How many s, p, d, f and g electrons does Fm¹⁰⁺ have?

The fermium ion Fm¹⁰⁺ has 90 electrons and a fixed nucleus, with H = Σᵢ(−½∇ᵢ² − 100/rᵢ) + W (continuum, nonrelativistic, atomic units), where W sums 1/rᵢⱼ over 4005 pairs. Let n count the electrons with orbital angular momentum l. Bound ⟨n⟩ in an exact ground state, of energy E.

Bounds are rounded outwards (lower ones down, upper ones up). The gap and percentages come from the printed numbers.

The Hartree–Fock determinant [Xe] 4f¹⁴ 5d¹⁰ 5f¹⁰ 6s² ⁵I gives E ≤ −31256. So for any number t, a lower bound L on H + tn gives, in the ground state, t⟨n⟩ ≥ L − E ≥ L + 31256. Smearing the 90 electrons to Gaussians of width s lowers their repulsion, and their difference from a screening charge (charges q shaped like exp(−r²/a²)) has a positive Coulomb energy. Dropping that square gives Onsager's inequality W ≥ Σᵢu(rᵢ) − D, with u(r) = maxₛ[Σq erf(r/√(a² + s²))/r − 1/(√(2π)s)] and D = ΣΣqq′/√(π(a² + a′²)). That leaves independent electrons, whose lowest levels we add up. At t = 0, (q, a) = (3.4, 0.02), (13.5, 0.072), (35, 0.21), (37.6, 0.63) gives D ≤ 11562.31 (the unrounded sum of self-energies near 231, 1010, 2327, 895 and cross terms near 693, 637, 229, 2402, 903, 2236). At a few radii, with one term for each Gaussian and the smeared electron's self-energy last, adding the terms as rounded:

r | best s | u(r) | screened charge 100 − ru
0.01 | 0.011 | 158 + 208 + 188 + 67 − 36 = 585 | 94.2
0.03 | 0.016 | 102 + 196 + 186 + 67 − 25 = 526 | 84.2
0.1 | 0.034 | 34.0 + 124.8 + 172.8 + 66.7 − 11.7 = 386.6 | 61.3
0.3 | 0.082 | 11.3 + 45.0 + 109.7 + 62.1 − 4.9 = 223.2 | 33.0
1 | 0.29 | 3.40 + 13.50 + 35.00 + 36.04 − 1.38 = 86.56 | 13.4
3 | 1.2 | 1.13 + 4.50 + 11.66 + 12.51 − 0.33 = 29.47 | 11.6

Lower bounds on the filled levels of −½∇² − 100/r + u are 1s² −4430.58, 2s² −792.42, 2p⁶ −771.30, 3s² −211.48, 3p⁶ −200.42, 3d¹⁰ −179.16, 4s² −61.06, 4p⁶ −55.68, 4d¹⁰ −45.42, 4f¹⁴ −31.00, 5s² −18.31, 5p⁶ −16.05, 5d¹⁰ −11.96, 6s² −7.10, 5f¹⁰ −6.91, so E ≥ −20171.10 − 11562.31 ≥ −31734. That gap, 478 or 1.5% of the upper bound's size, gets divided by t, so t can't be small, while a large t distorts the atom.

The term tn shifts every level of one l by t, so t > 0 bounds the count from below and t < 0 from above. Each time the screening is refitted and the levels are refilled. An l that the determinant leaves empty is only lowered. The table has the best t of a round series, and, if that gives information, a smaller and a larger one.

l | t | L | count
s | 100 | −31000 | ≥ 2.5
s | 200 | −30400 | ≥ 4.2
s | 500 | −29180 | ≥ 4.1
s | −20 | −32106 | ≤ 42.5
s | −50 | −33112 | ≤ 37.2
s | −100 | −35311 | ≤ 40.6
p | 100 | −30147 | ≥ 11.0
p | 200 | −28947 | ≥ 11.5
p | 500 | −27065 | ≥ 8.3
p | −20 | −32452 | ≤ 59.8
p | −50 | −33878 | ≤ 52.5
p | −100 | −36831 | ≤ 55.8
d | 20 | −31275 | ≥ −1.0 (no information)
d | 50 | −30696 | ≥ 11.2
d | 100 | −30194 | ≥ 10.6
d | −20 | −32550 | ≤ 64.7
d | −50 | −34080 | ≤ 56.5
d | −100 | −37248 | ≤ 60.0
f | 20 | −31436 | ≥ −9.0 (no information)
f | 50 | −31201 | ≥ 1.1
f | 100 | −31201 | ≥ 0.5
f | −20 | −32393 | ≤ 56.9
f | −50 | −33709 | ≤ 49.1
f | −100 | −36472 | ≤ 52.2
g | −20 | −32022 | ≤ 38.3
g | −50 | −32981 | ≤ 34.5
g | −100 | −35426 | ≤ 41.7

With the s levels lowered by 50, (q, a) = (4.4, 0.023), (17.6, 0.087), (41.3, 0.27), (22, 3.7) gives D ≤ 9371.71 and, per electron, the lower bounds 1s² −4511.00, 2s² −873.18, 2p⁶ −801.74, 3s² −292.15, 3p⁶ −231.04, 3d¹⁰ −209.91, 4s² −139.51, 5s² −92.96, 4p⁶ −84.16, 6s² −74.19, 4d¹⁰ −74.08, 7s² −64.65, 4f¹⁴ −60.10, 8s² −59.23, 9s² −55.98, 10s² −54.01, 11s² −52.81, 12s² −52.07, 13s² −51.60, 14s² −51.28, 15s² −51.05, 16s² −50.88, 17s² −50.75, 18s² −50.64, 19s² −50.56, so H + tn ≥ −23739.94 − 9371.71 ≥ −33112. Compared with t = 0, the filling has 2 more in 7s, 2 more in 8s, 2 more in 9s, 2 more in 10s, 2 more in 11s, 2 more in 12s, 2 more in 13s, 2 more in 14s, 2 more in 15s, 2 more in 16s, 2 more in 17s, 2 more in 18s and 2 more in 19s, with 6 fewer in 5p, 10 fewer in 5d and 10 fewer in 5f. Hence the s count is ≤ (−33112 + 31256)/(−50) ≤ 37.2.

With the d levels raised by 50, (q, a) = (3.8, 0.021), (13.1, 0.075), (31, 0.2), (41, 0.67) gives D ≤ 10844.80 and, per electron, the lower bounds 1s² −4443.31, 2s² −805.81, 2p⁶ −784.68, 3s² −223.24, 3p⁶ −212.27, 3d¹⁰ −141.45, 4s² −69.82, 4p⁶ −64.50, 4f¹⁴ −40.45, 5s² −22.56, 5p⁶ −20.17, 5f¹⁴ −10.19, 6s² −8.46, 6p⁶ −7.56, 5g¹⁰ −4.59, so H + tn ≥ −19850.84 − 10844.80 ≥ −30696. Compared with t = 0, the filling has 4 more in 5f, 10 more in 5g and 6 more in 6p, with 10 fewer in 4d and 10 fewer in 5d. Hence the d count is ≥ (−30696 + 31256)/50 ≥ 11.2.

With the f levels lowered by 50, (q, a) = (4.3, 0.023), (17.1, 0.086), (40.8, 0.26), (26.3, 1) gives D ≤ 10877.48 and, per electron, the lower bounds 1s² −4441.41, 2s² −801.92, 2p⁶ −780.69, 3s² −220.68, 3p⁶ −209.56, 3d¹⁰ −188.31, 4f¹⁴ −89.61, 4s² −69.42, 4p⁶ −64.05, 5f¹⁴ −62.93, 6f¹⁴ −55.33, 4d¹⁰ −53.87, 7f² −53.15, so H + tn ≥ −22830.94 − 10877.48 ≥ −33709. Compared with t = 0, the filling has 4 more in 5f, 14 more in 6f and 2 more in 7f, with 2 fewer in 5s, 6 fewer in 5p, 10 fewer in 5d and 2 fewer in 6s. Hence the f count is ≤ (−33709 + 31256)/(−50) ≤ 49.1.

Taking the best rows, and that each count lies between 0 and 90:

l | determinant | certified
s | 2 + 2 + 2 + 2 + 2 + 2 | 4.2 to 37.2
p | 6 + 6 + 6 + 6 | 11.5 to 52.5
d | 10 + 10 + 10 | 11.2 to 56.5
f | 14 + 10 | 1.1 to 49.1
g | 0 | 0.0 to 34.5

The lower bounds account for 28.0 of the 90 electrons, or 31%. The table shows a positive mean count for s, p, d and f, and leaves that open for g.